Local energies for the quantum Fredrickson–Andersen model on a bow tie

The bonds ⟨ij⟩ are 1–2, 1–3, 2–3, 3–4, 3–5, 4–5. Each site is 0 or 1 (excited, at energy δ), and at least one is excited. A site flips with amplitude −g times its number of excited neighbours. Enclose the lowest eigenvalue E₀ for
  (a) g = 1; δ = 2
  (b) g = 3; δ = −4

Bounds are rounded outwards (lower ones down, upper ones up). Percentages come from the rounded numbers as printed.

(a) No off-diagonal element is positive, so by Perron–Frobenius some ground state is nonnegative and has every symmetry. Up to the site permutations (1 4 2 5) and (1 2), the amplitudes (with their weights) are ψ₁ on 10000 (4), ψ₂ on 00100 (1), ψ₃ on 11000 (2), ψ₄ on 10100 (4), ψ₅ on 10010 (4), ψ₆ on 11100 (2), ψ₇ on 11010 (4), ψ₈ on 10110 (4), ψ₉ on 11110 (4), ψ₁₀ on 11011 (1), ψ₁₁ on 11111 (1). The weight w counts the configurations that share an amplitude. H is symmetric for the squared norm Σ wψ², and ⟨H⟩ = Σ wψ(Hψ)/Σ wψ². On the amplitudes, H acts as
  (Hψ)₁ = 2ψ₁ − ψ₃ − ψ₄
  (Hψ)₂ = 2ψ₂ − 4ψ₄
  (Hψ)₃ = −2ψ₁ + 4ψ₃ − 2ψ₆
  (Hψ)₄ = −ψ₁ − ψ₂ + 4ψ₄ − 2ψ₆ − 2ψ₈
  (Hψ)₅ = 4ψ₅ − 2ψ₇ − 2ψ₈
  (Hψ)₆ = −2ψ₃ − 4ψ₄ + 6ψ₆ − 2ψ₉
  (Hψ)₇ = −2ψ₅ + 6ψ₇ − 3ψ₉ − ψ₁₀
  (Hψ)₈ = −2ψ₄ − 2ψ₅ + 6ψ₈ − 4ψ₉
  (Hψ)₉ = −ψ₆ − 3ψ₇ − 4ψ₈ + 8ψ₉ − 2ψ₁₁
  (Hψ)₁₀ = −4ψ₇ + 8ψ₁₀ − 4ψ₁₁
  (Hψ)₁₁ = −8ψ₉ − 4ψ₁₀ + 10ψ₁₁
The row sums are 0, −2, 0, −2, 0, −2, 0, −2, −2, 0, −2, so E₀ ≥ −2 (Gershgorin).

For any positive ψ, the lowest level is a weighted average of the entry-by-entry ratios Hψ/ψ, as the overlap of ψ with that nonnegative ground state shows. So the least ratio is a lower bound (Barta), while ⟨H⟩ is an upper bound. ψ = (8, 20, 9, 17, 10, 16, 11, 16, 16, 12, 16) gives Hψ = (−10, −28, −12, −24, −14, −22, −14, −22, −17, −12, −16), with ratios of about −1.25, −1.4, −1.33, −1.41, −1.4, −1.375, −1.27, −1.375, −1.06, −1, −1. The least gives E₀ ≥ −24/17 ≥ −1.4118, and ⟨H⟩ = (−320 − 560 − 216 − 1632 − 560 − 704 − 616 − 1408 − 1088 − 144 − 256)/(256 + 400 + 162 + 1156 + 400 + 512 + 484 + 1024 + 1024 + 144 + 256) = −3752/2909 ≤ −1.2897.

ψ = (32, 84, 37, 69, 38, 64, 40, 61, 58, 42, 56) gives Hψ = (−42, −108, −44, −90, −50, −82, −52, −80, −76, −48, −72), with ratios of about −1.31, −1.29, −1.19, −1.30, −1.32, −1.28, −1.3, −1.31, −1.31, −1.14, −1.29. The least gives E₀ ≥ −25/19 ≥ −1.3158, and ⟨H⟩ = (−5376 − 9072 − 3256 − 24840 − 7600 − 10496 − 8320 − 19520 − 17632 − 2016 − 4032)/(4096 + 7056 + 2738 + 19044 + 5776 + 8192 + 6400 + 14884 + 13456 + 1764 + 3136) ≤ −1.2960.

Hence −1.3158 ≤ E₀ ≤ −1.2960, a gap of 0.60% of the trial energy's depth below the best unsymmetrized configuration (at 2). Numerically (uncertified) E₀ ≈ −1.2962, so the lower bound has 99% of the slack.

(b) Now
  (Hψ)₁ = −4ψ₁ − 3ψ₃ − 3ψ₄
  (Hψ)₂ = −4ψ₂ − 12ψ₄
  (Hψ)₃ = −6ψ₁ − 8ψ₃ − 6ψ₆
  (Hψ)₄ = −3ψ₁ − 3ψ₂ − 8ψ₄ − 6ψ₆ − 6ψ₈
  (Hψ)₅ = −8ψ₅ − 6ψ₇ − 6ψ₈
  (Hψ)₆ = −6ψ₃ − 12ψ₄ − 12ψ₆ − 6ψ₉
  (Hψ)₇ = −6ψ₅ − 12ψ₇ − 9ψ₉ − 3ψ₁₀
  (Hψ)₈ = −6ψ₄ − 6ψ₅ − 12ψ₈ − 12ψ₉
  (Hψ)₉ = −3ψ₆ − 9ψ₇ − 12ψ₈ − 16ψ₉ − 6ψ₁₁
  (Hψ)₁₀ = −12ψ₇ − 16ψ₁₀ − 12ψ₁₁
  (Hψ)₁₁ = −24ψ₉ − 12ψ₁₀ − 20ψ₁₁
The row sums are −10, −16, −20, −26, −20, −36, −30, −36, −46, −40, −56, so E₀ ≥ −56.

ψ = (1, 1, 1, 1, 1, 1, 1, 2, 2, 2, 3) gives Hψ = (−10, −16, −20, −32, −26, −42, −42, −60, −86, −80, −132), with ratios −10, −16, −20, −32, −26, −42, −42, −30, −43, −40, −44. The least gives E₀ ≥ −44, and ⟨H⟩ = (−40 − 16 − 40 − 128 − 104 − 84 − 168 − 480 − 688 − 160 − 396)/(4 + 1 + 2 + 4 + 4 + 2 + 4 + 16 + 16 + 4 + 9) = −384/11 ≤ −34.9090.

ψ = (1, 1, 1, 2, 2, 3, 5, 5, 9, 11, 17) gives Hψ = (−13, −28, −32, −70, −76, −120, −186, −192, −360, −440, −688), with ratios of about −13, −28, −32, −35, −38, −40, −37.2, −38.4, −40, −40, −40.47. The least gives E₀ ≥ −688/17 ≥ −40.4706, and ⟨H⟩ = (−52 − 28 − 64 − 560 − 608 − 720 − 3720 − 3840 − 12960 − 4840 − 11696)/(4 + 1 + 2 + 16 + 16 + 18 + 100 + 100 + 324 + 121 + 289) ≤ −39.4429.

Hence −40.4706 ≤ E₀ ≤ −39.4429, a gap of 5.3% of the trial energy's depth below the best unsymmetrized configuration (at −20). Numerically E₀ ≈ −39.6171, so the lower bound has 83% of the slack.